Bottom of the lowest band, from local energies, in an oblique lattice with plane group p1

A particle in the infinite continuum has H = −∇² + V, where

V = −0.8 C₁ − 0.6 C₂ − 0.5 C₃
C₁ = cos x
C₂ = sin y
C₃ = cos(x + y)

The coordinates are the phases bᵢ·r of the cell's reciprocal basis, so ∇² = ∂x² + 0.5∂x∂y + 2∂y², with energies in units of ħ²b₁²/2m. Reciprocal vectors G = (h, j) have integer entries, and |G|² = h² + 0.5hj + 2j². Bound the least energy E₀, which is measured from V's mean.

Bounds are rounded outwards (lower ones down, upper ones up). Percentages come from the printed numbers.

Term by term V ≥ −(0.8×1 + 0.6×1 + 0.5×1) = −1.9, and subdividing the cell proves V ≥ v = −1.66. To improve on E₀ ≥ −1.66, write H = (∇ + ∇S)†·(∇ + ∇S) + ε, with S real and periodic. Here ε = V + ∇²S − |∇S|² is the local energy of exp(−S). The first term is nonnegative and annihilates exp(−S), so min ε ≤ E₀ ≤ max ε (Barta).

Build S from C₁, C₂ and C₃. Each symmetrized wave C below has −∇²C = tC, so its coefficient in ∇Cᵢ·∇Cⱼ is that in CᵢCⱼ times (tᵢ + tⱼ − t)/2.

wave | t | size at most
C₁ | 1 | 1
C₂ | 2 | 1
C₃ | 3.5 | 1
C₄ = sin x | 1 | 1
C₅ = cos y | 2 | 1
C₆ = sin(x − y) | 2.5 | 1
C₇ = sin(x + y) | 3.5 | 1
C₈ = cos 2x | 4 | 1
C₉ = cos(2x + y) | 7 | 1
C₁₀ = cos 2y | 8 | 1
C₁₁ = sin(x + 2y) | 10 | 1
C₁₂ = cos(2x + 2y) | 14 | 1

C₁² = 1/2 + (1/2) C₈, so |∇C₁|² = 1/2 − (1/2) C₈
C₁C₂ = −(1/2) C₆ + (1/2) C₇, so ∇C₁·∇C₂ = −(1/8) C₆ − (1/8) C₇
C₁C₃ = (1/2) C₅ + (1/2) C₉, so ∇C₁·∇C₃ = (5/8) C₅ − (5/8) C₉
C₂² = 1/2 − (1/2) C₁₀, so |∇C₂|² = 1 + C₁₀
C₂C₃ = −(1/2) C₄ + (1/2) C₁₁, so ∇C₂·∇C₃ = −(9/8) C₄ − (9/8) C₁₁
C₃² = 1/2 + (1/2) C₁₂, so |∇C₃|² = 7/4 − (7/4) C₁₂

For S = s₁C₁ + s₂C₂ + s₃C₃, ε has mean −0.5 s₁² − s₂² − 1.75 s₃², and its terms include C₁ times −0.8 − s₁, C₂ times −0.6 − 2 s₂ and C₃ times −0.5 − 3.5 s₃.

The coefficients −0.8, −0.3 and −1/7 would make ∇²S cancel V. Tuned for a term-by-term estimate, S = −0.25 C₁ − 0.3 C₂ − 0.14 C₃ gives
ε = −0.15555 − 0.55 C₁ − 0.01 C₃ + 0.0945 C₄ − 0.04375 C₅ + 0.01875 C₆ + 0.01875 C₇ + 0.03125 C₈ + 0.04375 C₉ − 0.09 C₁₀ + 0.0945 C₁₁ + 0.0343 C₁₂.
The waves add up to at most 1.0296 in size, so E₀ ≥ −1.186.

Tuned for the true minimum, S = −0.38 C₁ − 0.19 C₂ − 0.12 C₃ gives
ε = −0.1335 − 0.42 C₁ − 0.22 C₂ − 0.08 C₃ + 0.0513 C₄ − 0.057 C₅ + 0.01805 C₆ + 0.01805 C₇ + 0.0722 C₈ + 0.057 C₉ − 0.0361 C₁₀ + 0.0513 C₁₁ + 0.0252 C₁₂.
At (0, π/2), ε ≈ −0.690, and subdivision proves −0.697 ≤ ε ≤ 0.66 everywhere.

Since min ε is concave in S, it can be maximized numerically, and then proved by subdivision. The listed waves join S in order of their terms' sizes in the last ε above. The shortfall is measured from the upper end of −0.3896 ≤ E₀ ≤ −0.3895, which Ritz's method and a Schur complement give in 415 fully symmetric functions (the ground state is positive, so it has that symmetry).

waves in S | rounded coefficients of C₁, C₂, C₃ | E₀ ≥ | relative shortfall | time
C₁, C₂ and C₃ | −0.39, −0.19, −0.12 | −0.695 | 78% | 34 ms
+ C₅, C₈ | −0.60, −0.24, −0.085 | −0.568 | 46% | 24 ms
+ C₄, C₉, C₁₁ | −0.59, −0.26, −0.10 | −0.491 | 26% | 58 ms
+ C₆, C₇, C₁₀, C₁₂ | −0.58, −0.25, −0.13 | −0.464 | 19% | 86 ms
+ 12 more from the previous row's ε | −0.61, −0.25, −0.13 | −0.433 | 11% | 0.2 s
+ 24 more from the previous row's ε | −0.64, −0.25, −0.14 | −0.413 | 6.0% | 0.5 s

Second-order perturbation theory gives −0.8²×(1/2)/1 − 0.6²×(1/2)/2 − 0.5²×(1/2)/3.5 ≈ −0.4457, which is provably too low, by about 14% of |E₀|.

Scale V by λ, and compare the first row's bound and relative shortfall with those of the Schur complement on the 9 functions of least t, which lowers λV among the rest to a floor proved afresh for each λ. Barta's bounds use the unrounded coefficients.

λ | E₀ at most | floor of λV | rounded coefficients in S | Barta | Schur
0.25 | −0.0275517 | −0.414 | −0.16, −0.065, −0.037 | −0.0757 (175%) | −0.0275584 (0.024%)
1 | −0.3895 | −1.66 | −0.39, −0.19, −0.12 | −0.695 (78%) | −0.3943 (1.2%)
4 | −3.51 | −6.63 | −0.80, −0.44, −0.33 | −4.31 (23%) | −4.28 (22%)
16 | −19.9 | −26.5 | −1.6, −0.95, −0.77 | −21.5 (8.0%) | −27.0 (36%)

Barta's bound is the higher only at λ = 16.